Density-matrix bounds for singlet AlH₂⁻ as H1–Al–H2 bends, (6e, 6o)

The model geometry, chosen for the singlet, is C2v, with these bond lengths in Å: each Al–H 1.71. Angle: H1–Al–H2 92°. From there the angle H1–Al–H2 is set to θ = 75°, 90°, 105°, 120°, 135°, 150° and 165°. At each point H is the Coulomb Hamiltonian of 6 electrons in the 6 natural orbitals of a ¹A₁ CASSCF/cc-pVTZ solution, with 5 inner orbitals (3 a₁, 1 b₁, 1 b₂) kept full. This finite model is defined by its integrals in double precision, and its lower bounds say nothing about the continuum.

Orbitals at 90° (C2v labels; main atomic weights):
1 (a₁): σ(Al–H); H 1s 57%, Al 3s 28%
2 (b₂): σ(Al–H); H 1s 66%, Al 3p 33%
3 (a₁): on Al; Al 3s 51%, Al 3p 45%
4 (b₁): Al 3pπ
5 (b₂): σ*(Al–H); Al 3p 55%, H 1s 33%, non-valence 12%
6 (a₁): σ*(Al–H); H 1s 39%, Al 3p 32%

E(θ) is H's lowest singlet eigenvalue, in millihartree (mEh) from −243.030 hartree. The correlation energy will mean its depth below the restricted Hartree–Fock solution of H that is reached from Φ, the closed-shell determinant of these orbitals with most weight in that state. How do the lower bounds hold up along this path, and do MP2 or coupled cluster fall below them?

Energy bounds are rounded outwards (lower ones down, upper ones up), and MP2, CCSD and CCSD(T) energies towards E. The bounds' gaps, and the percentages that follow, come from the printed numbers.

⟨H⟩ is linear in the one- and two-electron density matrices (the moments), so its minimum under conditions that every state obeys is a lower bound, here certified in interval arithmetic. The minimizing moments are called the optimum. With annihilators a, occupations n = a†a and their total N, ⟨B†B⟩ ≥ 0 for any linear combination B of monomials aa (D), a†a† (Q) or a†a (G). For aaa (T1) or a†aa (T2), the three-electron terms cancel in ⟨B†B + BB†⟩ ≥ 0. The moments are spin-invariant, and obey the sum rules ⟨X(N − 6)⟩ = ⟨XS_z⟩ = 0 for X = 1 or a†a.

Full CI gives the trial state Ψ (¹A₁), which is numerically exact, so the gaps below are the lower bounds' own slack.
θ | natural occupations | weight of Φ | correlation energy | E ≤
75° | 1.98 1.97 1.89 0.11 0.03 0.02 | 0.92 | 48.4 | −39.399
90° | 1.98 1.97 1.88 0.12 0.02 0.02 | 0.92 | 47.6 | −47.563
105° | 1.98 1.97 1.87 0.13 0.03 0.02 | 0.91 | 48.6 | −46.594
120° | 1.98 1.97 1.84 0.15 0.03 0.02 | 0.90 | 51.0 | −37.841
135° | 1.98 1.97 1.81 0.19 0.04 0.02 | 0.88 | 54.8 | −22.443
150° | 1.97 1.97 1.74 0.26 0.05 0.02 | 0.84 | 60.0 | −1.559
165° | 1.97 1.96 1.54 0.46 0.06 0.02 | 0.74 | 68.1 | 22.793

Lower bounds, with each gap as a share of the correlation energy:
θ | DQ | DQG | DQG+T1 | DQG+T1+T2
75° | −60.4 (43%) | −40.811 (2.9%) | −39.657 (0.53%) | −39.406 (0.014%)
90° | −65.92 (39%) | −49.136 (3.3%) | −47.834 (0.57%) | −47.570 (0.015%)
105° | −68.4 (45%) | −48.509 (3.9%) | −46.959 (0.75%) | −46.603 (0.019%)
120° | −60.7 (45%) | −39.704 (3.7%) | −38.266 (0.83%) | −37.851 (0.020%)
135° | −45.5 (42%) | −24.307 (3.4%) | −22.893 (0.82%) | −22.455 (0.022%)
150° | −26.2 (41%) | −3.62 (3.4%) | −2.019 (0.77%) | −1.574 (0.025%)
165° | −5.6 (42%) | 20.28 (3.7%) | 22.282 (0.75%) | 22.771 (0.032%)
mean seconds | 0.02 | 0.04 | 0.07 | 0.3

Next is the DQG optimum, uncertified. An eigenvalue is the least value of a condition's mean square over B with coefficients of norm 1 (– if above −10⁻⁵).
θ | DQG gap | largest difference from Ψ's occupations | T1 eigenvalue | T2 eigenvalue | gap closed by T1
75° | 1.412 | 0.0049 | −0.0026 | −0.0040 | 82%
90° | 1.573 | 0.0070 | −0.0041 | −0.0057 | 83%
105° | 1.915 | 0.0075 | −0.0044 | −0.0064 | 81%
120° | 1.863 | 0.0063 | −0.0043 | −0.0067 | 77%
135° | 1.864 | 0.0058 | −0.0041 | −0.0082 | 76%
150° | 2.061 | 0.0063 | −0.0054 | −0.0090 | 78%
165° | 2.513 | 0.0069 | −0.0086 | −0.013 | 80%

At 90°, Ψ has the leading weights |222000⟩ 0.920, |220200⟩ 0.056, |112011⟩ 0.0089 (digits are occupations of that point's natural orbitals, in order). The DQG optimum violates T1, for example on orbitals 1 [σ(Al–H)], 3 [on Al], 4 [Al 3pπ] and 5 [σ*(Al–H)]. Take B₁ = a₅↑a₄↑a₁↓ and B₂ = a₅↑a₄↑a₃↓ (braces are anticommutators).
rounded mean of | Ψ | DQG
{B₁†, B₁} = n₁↓n₄↑n₅↑ + (1−n₁↓)(1−n₄↑)(1−n₅↑) = 1 − n₁↓ − n₄↑ − n₅↑ + n₁↓n₄↑ + n₁↓n₅↑ + n₄↑n₅↑ | 0.0051 | 0.0076
{B₂†, B₂} = n₃↓n₄↑n₅↑ + (1−n₃↓)(1−n₄↑)(1−n₅↑) | 0.0007 | −0.0004
{B₁†, B₂} = [n₄↑n₅↑ − (1−n₄↑)(1−n₅↑)]a†₁↓a₃↓ = −(1 − n₄↑ − n₅↑)a†₁↓a₃↓ | 0.0018 | 0.0035
The last column's −0.0004 for B₂ is already impossible, and the cross term makes it worse. For B = B₁ − 2B₂, ⟨B†B + BB†⟩ = 0.0076 − 4×0.0004 − 4×0.0035 = −0.0080, against 0.0007 in Ψ. Alone, this 2×2 block gives E ≥ −49.031, closing 6.7% of the gap.

That optimum also violates T2, for example on orbitals 1, 2 [σ(Al–H)] and 5, 6 [σ*(Al–H)]. Take B₁ = a†₅↓a₆↑a₂↓ and B₂ = a†₆↓a₆↑a₁↓.
rounded mean of | Ψ | DQG
{B₁†, B₁} = n₂↓(1−n₅↓)n₆↑ + (1−n₂↓)n₅↓(1−n₆↑) = n₅↓ − n₂↓n₅↓ + n₂↓n₆↑ − n₅↓n₆↑ | 0.0070 | 0.0073
{B₂†, B₂} = n₁↓n₆↑(1−n₆↓) + (1−n₁↓)(1−n₆↑)n₆↓ | 0.0052 | 0.0021
{B₁†, B₂} = −[n₆↑ + (1−n₆↑)]a†₂↓a†₆↓a₅↓a₁↓ = −a†₂↓a†₆↓a₅↓a₁↓ | 0.0056 | 0.0053
In the last column the cross term's size exceeds the Cauchy–Schwarz limit √(0.0073×0.0021) = 0.0039. For B = B₁ − 2B₂, ⟨B†B + BB†⟩ = 0.0073 + 4×0.0021 − 4×0.0053 = −0.0055, against 0.0054 in Ψ. Alone, this 2×2 block gives E ≥ −49.049, closing 5.5% of the gap.

At 165°, where the DQG gap is largest in mEh, Ψ has the leading weights |222000⟩ 0.740, |220200⟩ 0.219, |112011⟩ 0.010. The DQG optimum violates T1, for example on orbitals 1, 2 [σ(Al–H)], 4 [Al 3pπ] and 5, 6 [σ*(Al–H)]. Take B₁ = a₆↑a₄↑a₂↓ and B₂ = a₅↑a₄↑a₁↓.
rounded mean of | Ψ | DQG
{B₁†, B₁} = n₂↓n₄↑n₆↑ + (1−n₂↓)(1−n₄↑)(1−n₆↑) = 1 − n₂↓ − n₄↑ − n₆↑ + n₂↓n₄↑ + n₂↓n₆↑ + n₄↑n₆↑ | 0.0118 | 0.0171
{B₂†, B₂} = n₁↓n₄↑n₅↑ + (1−n₁↓)(1−n₄↑)(1−n₅↑) | 0.0070 | −0.0010
{B₁†, B₂} = [n₄↑ + (1−n₄↑)]a†₂↓a†₆↑a₅↑a₁↓ = a†₂↓a†₆↑a₅↑a₁↓ | 0.0082 | 0.0076
The last column's −0.0010 for B₂ is already impossible, and the cross term makes it worse. For B = B₁ − 2B₂, ⟨B†B + BB†⟩ = 0.0171 − 4×0.0010 − 4×0.0076 = −0.0173, against 0.0070 in Ψ. Alone, this 2×2 block gives E ≥ 20.37, closing 3.6% of the gap.

That optimum also violates T2, for example on orbitals 1, 2 [σ(Al–H)] and 3 [on Al]. Take B₁ = a†₂↓a₃↑a₁↑ and B₂ = a†₁↓a₃↑a₂↑.
rounded mean of | Ψ | DQG
{B₁†, B₁} = n₁↑(1−n₂↓)n₃↑ + (1−n₁↑)n₂↓(1−n₃↑) = n₂↓ − n₁↑n₂↓ + n₁↑n₃↑ − n₂↓n₃↑ | 0.011 | 0.017
{B₂†, B₂} = (1−n₁↓)n₂↑n₃↑ + n₁↓(1−n₂↑)(1−n₃↑) | 0.009 | 0.000
{B₁†, B₂} = −[n₃↑ + (1−n₃↑)]a†₁↑a†₁↓a₂↓a₂↑ = −a†₁↑a†₁↓a₂↓a₂↑ | −0.009 | −0.009
In the last column B₂ has a mean square of about zero, which by Cauchy–Schwarz leaves no room for such a cross term. For B = B₁ + 2B₂, ⟨B†B + BB†⟩ = 0.017 + 4×0.000 − 4×0.009 = −0.019, against 0.011 in Ψ. Alone, this 2×2 block gives E ≥ 20.33, closing 2.0% of the gap.

MP2, CCSD (iterated from the CISD amplitudes) and CCSD(T) are floating-point values for the same H, on the restricted Hartree–Fock solution that Φ relaxes to.
θ | HOMO–LUMO gap (hartree) | MP2 | CCSD | CCSD(T)
75° | 0.37 | −18.4 | −39.260 | −39.328
90° | 0.36 | −26.7 | −47.425 | −47.494
105° | 0.34 | −24.8 | −46.445 | −46.524
120° | 0.32 | −14.3 | −37.685 | −37.772
135° | 0.30 | 3.9 | −22.277 | −22.373
150° | 0.27 | 28.9 | −1.360 | −1.481
165° | 0.23 | 60.5 | 23.19 | 22.944
All the values shown lie above the upper bounds, and so above E.

One point's lower bound and another's upper bound enclose E(165°) − E(90°), which the trial energies put at 70.356.
conditions | at least | at most | width over that
DQG | 20.28 − (−47.563) = 67.843 | 22.793 − (−49.136) = 71.929 | 5.8%
DQG+T1 | 22.282 − (−47.563) = 69.845 | 22.793 − (−47.834) = 70.627 | 1.1%
DQG+T1+T2 | 22.771 − (−47.563) = 70.334 | 22.793 − (−47.570) = 70.363 | 0.041%
DQG+T1 proves that 90° is the lowest of these points in this orbital space, whereas DQG cannot rule out 105°.